Spin conditions in density-matrix bounds: the thioformaldehyde radical cation (H₂CS⁺) with C–H at 1.6 Å, (7e, 7o)

The model geometry is planar C2v, with these bond lengths in Å: C–S 1.59; each C–H 1.11. Angle: H1–C–H2 118°. From there C–H1 and C–H2 are set to 1.6 Å, the pieces moving rigidly. H is the Coulomb Hamiltonian of 7 electrons in the 7 natural orbitals of a ²B₂ CASSCF/cc-pVDZ solution, with 8 inner orbitals (6 a₁, 1 b₁, 1 b₂) kept full. This finite model is defined by its integrals in double precision, and its lower bounds say nothing about the continuum.

Orbitals (C2v labels; main atomic weights):
1 (a₁): σ(C–H); C 2s 35%, H 1s 35%, C 2p 30%
2 (b₂): σ(C–H); C 2p 52%, H 1s 30%
3 (b₁): π(C–S); S 3p 64%, C 2p 35%
4 (b₂): mixed; S 3p 75%, H 1s 23%
5 (b₁): π*(C–S); C 2p 64%, S 3p 35%
6 (a₁): σ*(C–H); H 1s 64%, C 2s 19%
7 (b₂): σ*(C–H); H 1s 47%, C 2p 45%

The determinant Φ with occupations |2221000⟩ and unpaired spins up lies at −436.0580 hartree. E is H's lowest doublet eigenvalue, in millihartree (mEh) from there, and −E will be called the correlation energy. How much does each way of imposing the spin tighten the lower bound, and can the bounds order the doublet and the quartet of this H?

Energy bounds are rounded outwards (lower ones down, upper ones up). The gaps and percentages that follow come from the printed numbers.

⟨H⟩ is linear in the one- and two-electron density matrices (the moments), so its minimum under conditions that every state obeys is a lower bound, here certified in interval arithmetic. The minimizing moments are called the optimum. With annihilators a, occupations n = a†a and their total N, ⟨B†B⟩ ≥ 0 for any linear combination B of monomials aa (D), a†a† (Q) or a†a (G). For aaa (T1) or a†aa (T2), the three-electron terms cancel in ⟨B†B + BB†⟩ ≥ 0. T2′ is ⟨B†B + CC†⟩ ≥ 0, where C is of type a†aa and B adds single annihilators to it.

Full CI (208 ²B₂ functions) gives a state Ψ with the leading weights |2221000⟩ 0.864, |2201200⟩ 0.028, |1121011⟩ 0.018, |0221020⟩ 0.012, |2121001⟩ 0.011, |2021002⟩ 0.0080 and occupations 1.926, 1.919, 1.907, 1.004, 0.096, 0.082, 0.067. Ψ proves E ≤ −115.474 and is numerically exact, so a lower bound's gap to that is its own slack. The lowest quartet (⁴B₂, led by |2211100⟩ 0.877, |1111111⟩ 0.020) is at most 42.026 and the lowest sextet (⁶B₂, led by |1211110⟩ 0.630, |2111101⟩ 0.292) is at most 298.5.

With only ⟨X(N − 7)⟩ = 0, for X = 1 or a†a, every spin is admitted. ⟨X(S_z − 1/2)⟩ = 0 admits every S ≥ 1/2. ⟨S²⟩ = 3/4 can also be put on spin-averaged moments. One can also fix ⟨S²⟩ together with any S_z of the doublet. In the top component, S_z = 1/2, which is Ψ's and has 4 ↑ and 3 ↓ electrons, ⟨S₋S₊⟩ = 3/4 − 1/2×3/2 = 0, so ⟨XS₊⟩ = 0 as well.

Lower bounds on E, with gaps over the correlation energy:
imposed | moments | DQG | DQG+T1 | DQG+T1+T2′ | seconds | ⟨S²⟩ at DQG
no spin | 209 | −144.4 (25%) | −127.61 (11%) | −118.00 (2.2%) | 0.07/0.2/0.6 | 0.59
S², averaged | 209 | −143.1 (24%) | −125.92 (9.0%) | −118.00 (2.2%) | 0.06/0.1/0.6 | 0.75
S_z = 1/2 alone | 503 | −133.25 (15%) | −121.11 (4.9%) | −116.589 (0.97%) | 0.2/0.4/3.1 | 0.77
S², S_z = 1/2, S₊ | 503 | −132.84 (15%) | −120.91 (4.7%) | −116.529 (0.91%) | 0.2/0.4/2.9 | 0.75

The top component closes 37% of the averaged DQG gap.

With S_z = 1/2 alone, the DQG optimum breaks ⟨XS₊⟩ = 0 for X = a†₄↓a₄↑.
term of XS₊ | Ψ | that optimum
a†₁↑a†₄↓a₄↑a₁↓ | −0.003 | −0.002
a†₂↑a†₄↓a₄↑a₂↓ | −0.003 | −0.005
a†₃↑a†₄↓a₄↑a₃↓ | −0.002 | 0.000
n₄↓ − n₄↑n₄↓ | 0.019 | 0.035
a†₄↓a†₅↑a₅↓a₄↑ | −0.003 | −0.003
a†₄↓a†₆↑a₆↓a₄↑ | −0.002 | −0.002
a†₄↓a†₇↑a₇↓a₄↑ | −0.005 | −0.005
sum | 0.001 (0 before rounding) | 0.018

Even in the top component, the DQG optimum violates T1, for example on orbitals 2 [σ(C–H)], 3 [π(C–S)] and 4 [mixed]. Take B₁ = a₄↓a₃↑a₂↓ and B₂ = a₄↓a₄↑a₃↓ (braces are anticommutators).
rounded mean of | Ψ | DQG
{B₁†, B₁} = n₂↓n₃↑n₄↓ + (1−n₂↓)(1−n₃↑)(1−n₄↓) = 1 − n₂↓ − n₃↑ − n₄↓ + n₂↓n₃↑ + n₂↓n₄↓ + n₃↑n₄↓ | 0.016 | 0.006
{B₂†, B₂} = n₃↓n₄↑n₄↓ + (1−n₃↓)(1−n₄↑)(1−n₄↓) | 0.008 | 0.000
{B₁†, B₂} = [n₄↓ + (1−n₄↓)]a†₂↓a†₃↑a₄↑a₃↓ = a†₂↓a†₃↑a₄↑a₃↓ | −0.005 | −0.012
In the last column B₂ has a mean square of about zero, which by Cauchy–Schwarz leaves no room for such a cross term. For B = B₁ + B₂, ⟨B†B + BB†⟩ = 0.006 + 0.000 − 2×0.012 = −0.018, against 0.014 in Ψ. Alone, this 2×2 block gives E ≥ −132.66, closing 1.0% of the gap.

There too, the DQG optimum violates T2, for example on orbitals 2 [σ(C–H)], 3 [π(C–S)], 4 [mixed] and 5 [π*(C–S)]. Take B₁ = a†₃↑a₄↑a₂↓ and B₂ = a†₅↓a₄↓a₂↓.
rounded mean of | Ψ | DQG
{B₁†, B₁} = n₂↓(1−n₃↑)n₄↑ + (1−n₂↓)n₃↑(1−n₄↑) = n₃↑ − n₂↓n₃↑ + n₂↓n₄↑ − n₃↑n₄↑ | 0.046 | 0.053
{B₂†, B₂} = n₂↓n₄↓(1−n₅↓) + (1−n₂↓)(1−n₄↓)n₅↓ | 0.014 | 0.001
{B₁†, B₂} = [n₂↓ + (1−n₂↓)]a†₄↑a†₅↓a₄↓a₃↑ = a†₄↑a†₅↓a₄↓a₃↑ | 0.018 | 0.023
In the last column the cross term's size exceeds the Cauchy–Schwarz limit √(0.053×0.001) = 0.007. For B = B₁ − 2B₂, ⟨B†B + BB†⟩ = 0.053 + 4×0.001 − 4×0.023 = −0.035, against 0.030 in Ψ. Alone, this 2×2 block gives E ≥ −132.79, closing 0.3% of the gap.

With averaged moments, the DQG optimum violates T1, for example on orbitals 2 [σ(C–H)], 3 [π(C–S)], 4 [mixed] and 5 [π*(C–S)]. Take B₁ = a₅↑a₃↓a₂↑ and B₂ = a₅↑a₄↓a₃↑.
rounded mean of | averaged Ψ | DQG
{B₁†, B₁} = n₂↑n₃↓n₅↑ + (1−n₂↑)(1−n₃↓)(1−n₅↑) = 1 − n₂↑ − n₃↓ − n₅↑ + n₂↑n₃↓ + n₂↑n₅↑ + n₃↓n₅↑ | 0.013 | 0.025
{B₂†, B₂} = n₃↑n₄↓n₅↑ + (1−n₃↑)(1−n₄↓)(1−n₅↑) | 0.008 | −0.002
{B₁†, B₂} = [n₅↑ + (1−n₅↑)]a†₂↑a†₃↓a₄↓a₃↑ = a†₂↑a†₃↓a₄↓a₃↑ | −0.003 | −0.015
The last column's −0.002 for B₂ is already impossible, and the cross term makes it worse. For B = B₁ + 2B₂, ⟨B†B + BB†⟩ = 0.025 − 4×0.002 − 4×0.015 = −0.043, against 0.033 in the averaged Ψ.

The quartet is bounded with averaged moments and ⟨S²⟩ = 15/4. With the top component's bounds and the two trial energies, that encloses its height above the doublet.
conditions | quartet ≥ | at least | at most
DQG | −24.0 | −24.0 − (−115.474) = 91.474 | 42.026 − (−132.84) = 174.866
DQG+T1 | 8.7 | 8.7 − (−115.474) = 124.174 | 42.026 − (−120.91) = 162.936
DQG+T1+T2′ | 11.2 | 11.2 − (−115.474) = 126.674 | 42.026 − (−116.529) = 158.555
DQG proves that the doublet is the lower of the two in these orbitals, and the last rung pins the splitting to a width of 31.881, or 20% of the trial energies' difference.